Choosing moments to bound the energy of a 12-site piece of the triangular lattice in the extended Hubbard model

The sites, with one orbital each, lie on a triangular grid:

 1   2
   3   4   5   6   7
         8       9  10
          11  12

The 17 nearest-neighbour bonds are 1–2–…–7, 9–10, 11–12, 1–3, 2–4, 4–8, 5–8, 6–9, 7–9, 7–10, 8–11 and 9–12. The Hamiltonian is H = −t Σ hᵢⱼ + U Σ nᵢ↑nᵢ↓ + V Σ (nᵢ − 1)(nⱼ − 1), where hᵢⱼ = Σσ (c†ᵢσ cⱼσ + h.c.) hops along a bond. Here t = 1, U = 8 and V = 2 on the bonds, so energies are in units of t.

E₀ is the lowest energy of this finite lattice model with 10 electrons. Which of nine families of constraints raise a lower bound on it most cheaply?

Bounds are rounded outwards (lower ones down, upper ones up). Unless stated otherwise, gaps and percentages come from the printed numbers.

The one-electron levels are −3.008, −2.673, −1.733, −1.151, −0.170, 0.272, 0.744, 1, 1.244, 1.409, 1.944 and 2.123, so 10 free electrons close a shell below a gap of 0.442, at a total of −17.47. With the interaction, the best determinant found, which breaks spin symmetry with |n↑ − n↓| up to 0.89, gives E₀ ≤ −7.9279, and a Lanczos vector of spin 0 over 627,264 determinants gives E₀ ≤ −10.0062. Their difference, 2.0783, serves as the correlation energy.

A ground state makes the matrix ⟨A†B⟩ positive semidefinite for A, B in any list of operators, and has ⟨A†(Σnᵢ − 10)⟩ = 0, so the least ⟨H⟩ under these conditions is a lower bound. The first list has 1, cᵢσ, nᵢ, nᵢ↑nᵢ↓, cᵢ↑cᵢ↓, the spins Sᵢ and their adjoints. Averaging over spin rotations and the symmetry (2↔3) leaves 413 unknown moments, and the bound is −19.0782. No state has the optimal moments found. They make site 5 empty, single and double with probabilities p₀ = 0.104, p₁ = 0.896 and p₂ = 0.000, for which Cauchy–Schwarz limits √(⟨h₄₅⟩² + ⟨h₅₆⟩² + ⟨h₅₈⟩²) to √(8p₁)(√p₀ + √p₂) = 0.86, yet they have √(0.852² + 1.250² + 0.918²) = 1.77.

At site 2 the equations of motion are
  [c₂↑, H] = −c₁↑ − c₃↑ − c₄↑ + 8n₂↓c₂↑ + φc₂↑,
  [n₂↓c₂↑, H] = 8n₂↓c₂↑ + φn₂↓c₂↑ − (n₂↓c₁↑ − S⁻₂c₁↓ + c†₁↓c₂↑c₂↓) − (n₂↓c₃↑ − S⁻₂c₃↓ + c†₃↓c₂↑c₂↓) − (n₂↓c₄↑ − S⁻₂c₄↓ + c†₄↓c₂↑c₂↓),
where φ = 2(n₁ − 1) + 2(n₃ − 1) + 2(n₄ − 1) is the potential of the other sites.
They suggest some of these nine candidates, each taken together with adjoints, spin-rotated images and i ↔ j:
- Hubbard operators: nᵢ↓cᵢ↑ on the 12 sites
- hops: Σσ c†ᵢσ cⱼσ on the 17 bonds
- triplet pairs: cᵢ↑cⱼ↑ on the 17 bonds
- spin-dressed electrons: Sᶻᵢcⱼ↑ + S⁻ᵢcⱼ↓ on the 17 bonds
- pair-dressed holes: c†ⱼ↓cᵢ↑cᵢ↓ on the 17 bonds
- electron triples: cᵢ↑cᵢ↓cⱼ↑ on the 17 bonds
- exchange operators: Sᵢ·Sⱼ on the 17 bonds
- distant spin dressings: Sᶻᵢcₖ↑ + S⁻ᵢcₖ↓ on the 17 pairs i, k two bonds apart
- three-site density matrices: ρ ⪰ 0 on the 24 connected triples

Each round tries every candidate left. The table gives the share of the remaining gap that it closes, and in brackets the moments that it adds. Of those that close at least 2% and a third of the round's largest share, the best per added moment is kept. A row ends when its family is kept, and too large means over 3500 moments. Nothing tried in round 6 reaches 2%, so we stop there. Figures for sets whose bounds aren't printed use unrounded values.

candidate | round 1 | round 2 | round 3 | round 4 | round 5 | round 6
Hubbard operators | 46% (167)
hops | 42% (509) | 31% (480)
triplet pairs | 0% (96) | 0% (96) | 5% (83) | 0.2% (67) | 0% (67) | 0% (67)
spin-dressed electrons | 0% (689) | 21% (887) | 35% (861) | 28% (648)
pair-dressed holes | 26% (647) | 6% (884) | 8% (829) | 6% (648) | too large | too large
electron triples | 0% (510) | 16% (480) | 10% (441) | 2% (292) | 1% (292) | too large
exchange operators | 0% (371) | 0% (371) | 13% (617) | 12% (423) | 5% (423)
distant spin dressings | 0% (718) | 8% (929) | 18% (921) | 6% (857) | too large | too large
three-site density matrices | 63% (1465) | 64% (1376) | 55% (1228)

round | added | moments | largest block | seconds for the kept set | E₀ ≥ | gap/correlation energy
1 | Hubbard operators | 580 | 22 | 0.2 | −14.8987 | 235%
2 | hops | 1060 | 51 | 0.8 | −13.4062 | 164%
3 | three-site density matrices | 2288 | 51 | 7.0 | −11.5242 | 73%
4 | spin-dressed electrons | 2936 | 51 | 11 | −11.1006 | 53%
5 | exchange operators | 3359 | 66 | 15 | −11.0473 | 50%

The spin-dressed electrons work together with the Hubbard operators: they raise the bound by under 0.001 in round 1, but by 1.008 in round 2. Once the Hubbard operators are in, the gain from pair-dressed holes falls from 2.334 to 0.280. Leaving one family out of the final set multiplies its gap by 1.24 (Hubbard operators), 1.30 (hops), 1.98 (three-site density matrices), 1.29 (spin-dressed electrons) and 1.05 (exchange operators).

Here are some uncertified moments of the optima found, beside the symmetry-averaged trial state's. Some spin correlations are left out.

moment | round 1 | round 2 | round 5 | trial state
⟨n₁⟩ | 0.750 | 0.817 | 0.867 | 0.912
⟨n₂⟩ | 0.905 | 0.829 | 0.745 | 0.740
⟨n₄⟩ | 0.800 | 0.847 | 0.863 | 0.838
⟨n₅⟩ | 0.861 | 0.847 | 0.842 | 0.887
⟨n₆⟩ | 0.806 | 0.822 | 0.885 | 0.893
⟨n₇⟩ | 0.843 | 0.829 | 0.790 | 0.719
⟨n₈⟩ | 0.844 | 0.844 | 0.819 | 0.842
⟨n₁↑n₁↓⟩ | 0.030 | 0.030 | 0.034 | 0.033
⟨n₂↑n₂↓⟩ | 0.053 | 0.048 | 0.038 | 0.039
⟨n₄↑n₄↓⟩ | 0.064 | 0.064 | 0.078 | 0.079
⟨n₅↑n₅↓⟩ | 0.069 | 0.055 | 0.056 | 0.062
⟨n₆↑n₆↓⟩ | 0.057 | 0.041 | 0.064 | 0.065
⟨n₇↑n₇↓⟩ | 0.047 | 0.049 | 0.042 | 0.039
⟨n₈↑n₈↓⟩ | 0.064 | 0.054 | 0.053 | 0.053
⟨h₁₂⟩ | 0.978 | 0.907 | 0.732 | 0.625
⟨h₂₃⟩ | 0.737 | 0.873 | 1.071 | 1.179
⟨h₂₄⟩ | 0.735 | 0.753 | 0.731 | 0.758
⟨h₄₅⟩ | 0.901 | 0.839 | 0.748 | 0.566
⟨h₄₈⟩ | 0.910 | 0.833 | 0.856 | 0.863
⟨h₅₆⟩ | 0.969 | 0.929 | 0.898 | 0.797
⟨h₅₈⟩ | 0.922 | 0.882 | 0.861 | 0.920
⟨S₁·S₂⟩ | – | – | −0.143 | −0.102
⟨S₂·S₃⟩ | – | – | −0.266 | −0.324
⟨S₂·S₄⟩ | – | – | −0.117 | −0.103
⟨S₄·S₅⟩ | – | – | −0.137 | −0.018
⟨S₄·S₈⟩ | – | – | −0.197 | −0.204
⟨S₅·S₆⟩ | – | – | −0.241 | −0.250

With the multipliers checked in interval arithmetic, the families kept give −11.0473 ≤ E₀ ≤ −10.0062. For other values of V, here is the bracket with the first list and Hubbard operators, and the share of it that one more family closes. Families that would need 1800 moments or more in the original model are left out.

V | 0 | 1 | 4 | 8
E₀ ≤ | −9.051 | −9.444 | −12.778 | −43.185
E₀ ≥ | −10.908 | −12.734 | −21.804 | −54.378
hops | 2% | 22% | 39% | 32%
triplet pairs | 0% | 0% | 0% | 4%
spin-dressed electrons | 57% | 34% | 3% | 3%
pair-dressed holes | 5% | 6% | 6% | 12%
electron triples | 0% | 25% | 8% | 32%
exchange operators | 0% | 0% | 0% | 0%
distant spin dressings | 35% | 17% | 1% | 1%